Relaxation of a shock in a biased exclusion process with up to 2 particles a site

A particle hops from a site with a to a neighbour with b at rate u(a)v(b) times 2/3 to the right and 1/3 to the left, where u(1…2) = 1, 2 and v(0…1) = 3, 1. Detailed balance makes minus the generator similar to a symmetric H = Σhᵢ on the infinite chain. Bound Δ, the infimum of its positive spectrum over finite changes to the empty chain, the full chain and the kink that is empty on the left and full on the right.

All bounds are rounded outwards (lower ones down, upper ones up). The percentage width comes from the printed bounds, as does the percentage after “more than”, which is rounded up.

By occupations, minus the generator has these nonzero blocks on one bond:
01 10: [[1,−1], [−2,2]], eigenvalues 0, 3
02 11 20: [[6,−6,0], [−2,3,−1], [0,−12,12]]/3, characteristic polynomial x(3x² − 21x + 34), eigenvalues 0, (21 − √33)/6, (21 + √33)/6
12 21: [[2,−2], [−4,4]]/3, eigenvalues 0, 2
The largest eigenvalue of any block is at most 9/2. The slowest blocks on two bonds are
012 021 102 111 120 201 210: [[5,−2,−3,0,0,0,0], [−4,10,0,−6,0,0,0], [−6,0,12,−6,0,0,0], [0,−2,−2,6,−1,−1,0], [0,0,0,−12,14,0,−2], [0,0,0,−12,0,15,−3], [0,0,0,0,−4,−6,10]]/3, characteristic polynomial x(9x⁶ − 216x⁵ + 2079x⁴ − 10212x³ + 26772x² − 35072x + 17568), eigenvalues 0, 1.28, 2.62, 3.59, 4.76, …
022 112 121 202 211 220: [[6,−6,0,0,0,0], [−2,5,−2,−1,0,0], [0,−4,6,0,−2,0], [0,−12,0,18,−6,0], [0,0,−4,−2,7,−1], [0,0,0,0,−12,12]]/3, characteristic polynomial x(27x⁵ − 486x⁴ + 3261x³ − 10158x² + 14572x − 7560), eigenvalues 0, 1.21, 2.44, 3.16, 4.51, …
122 212 221: [[2,−2,0], [−4,6,−2], [0,−4,4]]/3, characteristic polynomial x(9x² − 36x + 28), eigenvalues 0, (6 − 2√2)/3, (6 + 2√2)/3

Upper bounds. A lone particle or hole has the band w(1 − (2√2/3)cos k), with w = 3 or 2, so Δ ≤ 0.114382. A kink's sector has exactly one zero mode, so by min–max the second level of any truncation is at least Δ. The configurations …00122…, …001022…, …002122…, …0010022…, …0011122…, …0022122… give [[5,−3,−2,0,0,0], [−6,15,0,−3,−6,0], [−4,0,12,0,−6,−2], [0,−6,0,15,0,0], [0,−2,−2,0,11,0], [0,0,−4,0,0,12]]/3, whose lowest level is about 0.617 and whose second is at most 2.73. A droplet, a few particles in the empty chain or holes in the full one, has no zero mode, so its first level counts. It is taken up to translation, at k = 0. Keeping more and more configurations:
sector of | configurations kept | Δ ≤ | seconds, including any abandoned larger truncations
…0022… | 5, 19, 147 | 2.65, 1.64, 0.711 | 0.7
…00122… | 6, 22, 164 | 2.73, 1.42, 0.684 | 0.8
…00200… | 3, 5, 9, 15, 31 | 1.22, 0.613, 0.409, 0.359, 0.342 | 0.04
…002100… | 8, 19, 53, 134, 526 | 1.58, 0.891, 0.605, 0.527, 0.501 | 1
…22022… | 3, 5, 9, 15, 31 | 0.841, 0.426, 0.282, 0.245, 0.231 | 0.05
…220122… | 8, 19, 53, 134, 526 | 1.17, 0.647, 0.432, 0.369, 0.345 | 1

Lower bounds. Let εₘ be the least nonzero level of m consecutive terms with open ends. Terms more than 1 apart commute, so their products are ≥ 0, and ‖h‖ ≤ 9/2. Squaring the block and adding its translates, as Knabe did, then gives Δ ≥ (mεₘ − 9/2)/(m − 1), which no length below makes positive. More flexibly, a semidefinite program makes Σᵢⱼhᵢhⱼ/(m − |i − j|) − γΣhᵢ/m + Y⊗1 − 1⊗Y ≥ 0 on the block, where Y acts on the excited states of m − 1 terms, within each class of strings that they connect. Over all translates Y cancels and only distant products are missing, so H² ≥ γH and Δ ≥ γ.
m | largest matrix | εₘ ≥ | particles in it | unknowns in Y | γ | seconds
2 | 7 | 1.057 | 5 | 5 | 0.114381 | 0.04
3 | 19 | 2/3 | 7 | – | not run | <0.01
4 | 51 | 0.4745 | 9 | – | not run | 0.01
5 | 141 | 0.3670 | 11 | – | not run | 0.06
6 | 393 | 0.3011 | 13 | – | not run | 0.5

What mattered at m = 2. Each version of that inequality is limited by a worst block state (uncertified), whose products at distance 0, 1, … add up to about the best γ, in units of its energy.
version | % of its energy in the leading parts of h, by particles n on the bond | products by distance | γ
Y = 0 | n = 2: 59, n = 1: 21, n = 3: 20 | 2.5905, −2.5888 | 0.00168
full | n = 3: 100 | 2.000, −1.886 | 0.114381

So 0.114381 ≤ Δ ≤ 0.114382, a width of under 0.001% of the upper bound. No kink or droplet has a positive level more than 0.00088% below the lower of the lone particle's and hole's bands.